Ground-state bootstrap of two planar rotors with nematic coupling

The angles φⱼ have period 2π, and nⱼ = −i ∂/∂φⱼ has no cut-off. H = n₁² + 2n₂² + V, with
  V = −6 cos 2φ₁ + 2 cos(φ₁ − φ₂) − 4 cos(2φ₁ − 2φ₂).
Bound the ground energy E₀ on both sides.

Bounds are rounded outwards (lower ones down, upper ones up). Gaps and growth factors come from the printed numbers.

The ground state is invariant under (φ₁, φ₂) → (−φ₁, −φ₂) and (φ₁, φ₂) → (φ₁ + π, φ₂ + π). For an angle θ, write i[H, θ] = 2κm with [θ, m] = i, and V′ = i[m, V]. The stationarity of m sin tθ is the recursion 2κt⟨m cos tθ m⟩ = ⟨V′ sin tθ⟩ − ½κt³⟨cos tθ⟩. For instance, at t = 1:
  θ = 2φ₁: κ = 4, m = 0.5n₁, V′ = 6 sin 2φ₁ − sin(φ₁ − φ₂) + 4 sin(2φ₁ − 2φ₂)
    ⟨m cos θ m⟩ = (6 − 4⟨cos 2φ₁⟩ − ⟨cos(φ₁ + φ₂)⟩ + 4⟨cos 2φ₂⟩ − 6⟨cos 4φ₁⟩ + ⟨cos(3φ₁ − φ₂)⟩ − 4⟨cos(4φ₁ − 2φ₂)⟩)/16
  θ = 2φ₁ − 2φ₂: κ = 12, m = (n₁ − 2n₂)/6, V′ = 2 sin 2φ₁ − sin(φ₁ − φ₂) + 4 sin(2φ₁ − 2φ₂)
    ⟨m cos θ m⟩ = (4 − ⟨cos(φ₁ − φ₂)⟩ + 2⟨cos 2φ₂⟩ − 12⟨cos(2φ₁ − 2φ₂)⟩ − 2⟨cos(4φ₁ − 2φ₂)⟩ + ⟨cos(3φ₁ − 3φ₂)⟩ − 4⟨cos(4φ₁ − 4φ₂)⟩)/48
  θ = φ₁ − φ₂: κ = 3, m = (n₁ − 2n₂)/3, V′ = 4 sin 2φ₁ − 2 sin(φ₁ − φ₂) + 8 sin(2φ₁ − 2φ₂)
    ⟨m cos θ m⟩ = (−2 + 4⟨cos(φ₁ + φ₂)⟩ + 5⟨cos(φ₁ − φ₂)⟩ − 4⟨cos(3φ₁ − φ₂)⟩ + 2⟨cos(2φ₁ − 2φ₂)⟩ − 8⟨cos(3φ₁ − 3φ₂)⟩)/12

For a real periodic F, H is the local energy ε = (H exp F)/exp F plus a positive form in the operators ∂ⱼ − ∂ⱼF. Take
  F = 0.6 cos 2φ₁ − 0.7 cos(φ₁ − φ₂) + 0.1 cos(2φ₁ − 2φ₂)
  ∂₁F = −1.2 sin 2φ₁ + 0.7 sin(φ₁ − φ₂) − 0.2 sin(2φ₁ − 2φ₂)
  ∂₂F = −0.7 sin(φ₁ − φ₂) + 0.2 sin(2φ₁ − 2φ₂)
  ε = −1.515 − 3.6 cos 2φ₁ + 0.84 cos(φ₁ + φ₂) + 0.32 cos(φ₁ − φ₂) − 0.24 cos 2φ₂ + 0.72 cos 4φ₁ − 0.84 cos(3φ₁ − φ₂) − 2.065 cos(2φ₁ − 2φ₂) + 0.24 cos(4φ₁ − 2φ₂) − 0.42 cos(3φ₁ − 3φ₂) + 0.06 cos(4φ₁ − 4φ₂)
A sum of squares proves ε ≥ −6.6, so E₀ ≥ −6.6. With more harmonics,
  F = 0.82 cos 2φ₁ − 0.22 cos(φ₁ + φ₂) − 0.71 cos(φ₁ − φ₂) − 0.03 cos 4φ₁ + 0.07 cos(3φ₁ − φ₂) + 0.16 cos(2φ₁ − 2φ₂)
  ε = −2.3613 − 2.4309 cos 2φ₁ + 0.4176 cos(φ₁ + φ₂) + 0.568 cos(φ₁ − φ₂) − 0.3686 cos 2φ₂ + 0.8494 cos 4φ₁ − 0.446 cos(3φ₁ + φ₂) − 0.3504 cos(3φ₁ − φ₂) + 0.111 cos(2φ₁ + 2φ₂) − 1.30845 cos(2φ₁ − 2φ₂) − 0.0704 cos(φ₁ − 3φ₂) − 0.1968 cos 6φ₁ + 0.0264 cos(5φ₁ + φ₂) + 0.4296 cos(5φ₁ − φ₂) + 0.2763 cos(4φ₁ − 2φ₂) − 0.6816 cos(3φ₁ − 3φ₂) + 0.0072 cos 8φ₁ − 0.0252 cos(7φ₁ − φ₂) − 0.01145 cos(6φ₁ − 2φ₂) + 0.112 cos(5φ₁ − 3φ₂) + 0.1536 cos(4φ₁ − 4φ₂)
Now ε ≥ −5.44, so E₀ ≥ −5.44.

At level L, an operator O combines products of up to L of V's exponentials, and of up to L − 1 with one nⱼ. Every state has ⟨O†O⟩ ≥ 0, and the ground state is stationary and has ⟨O†[H, O]⟩ ≥ 0 too. The least and greatest ⟨H⟩ that they allow bound E₀, by exactly checked semidefinite duals. The gap is from the lower bound to the best trial energy, relative to the energy gained from V, −E₀ ≈ 4.76.

L | operators | lower, from ⟨O†O⟩ alone | lower | upper | gap | seconds
1 | 9 | −5.59 | −5.30 | none | 0.11 | 0.08
2 | 35 | −4.798 | −4.770 | −0.84 | 0.0028 | 0.5
3 | 85 | −4.7651 | −4.75670 | −2.38 | 2.5×10⁻⁵ | 11

Trial states give E₀ ≤ −4.44 (a product state) and E₀ ≤ −4.75658 (all |nⱼ| ≤ 15). With constraints left out at level 2:

restriction | lower | distance from the best trial energy grows by
no exponential multiplies an nⱼ | −4.852 | ×7.1
⟨O†[H, O]⟩ ≥ 0 only at level 1, stationarity kept | −4.795 | ×2.9
no product of two exponentials | −4.827 | ×5.2
no new operator uses 2φ₁ | −5.02 | ×20
no new operator uses φ₁ − φ₂ | −4.827 | ×5.2

The constraints bound other means too. The last two columns are uncertified.

mean of | certified at level 2, with ⟨H⟩ ≤ the trial energy | an optimum of ⟨O†O⟩ ≥ 0 at level 1 | product state
cos(2φ₁ − 2φ₂) | [0.437, 0.454] | 0.54 | 0.35
cos(φ₁ − φ₂) | [−0.805, −0.758] | −0.62 | −0.75
cos 2φ₁ | [0.711, 0.729] | 0.73 | 0.75
n₁² | [1.630, 1.724] | 1.25 | 1.77
n₁n₂ | [−0.342, −0.304] | −0.22 | 0 within 10⁻⁴
n₂² | [0.589, 0.659] | 0.47 | 0.61

Second-order perturbation theory gives −5.83, which is provably too low. The harmonic approximation min V + ½Σω, with min V ≈ −12 and ω ≈ 5.17, 11.37, gives −3.73, which is provably too high.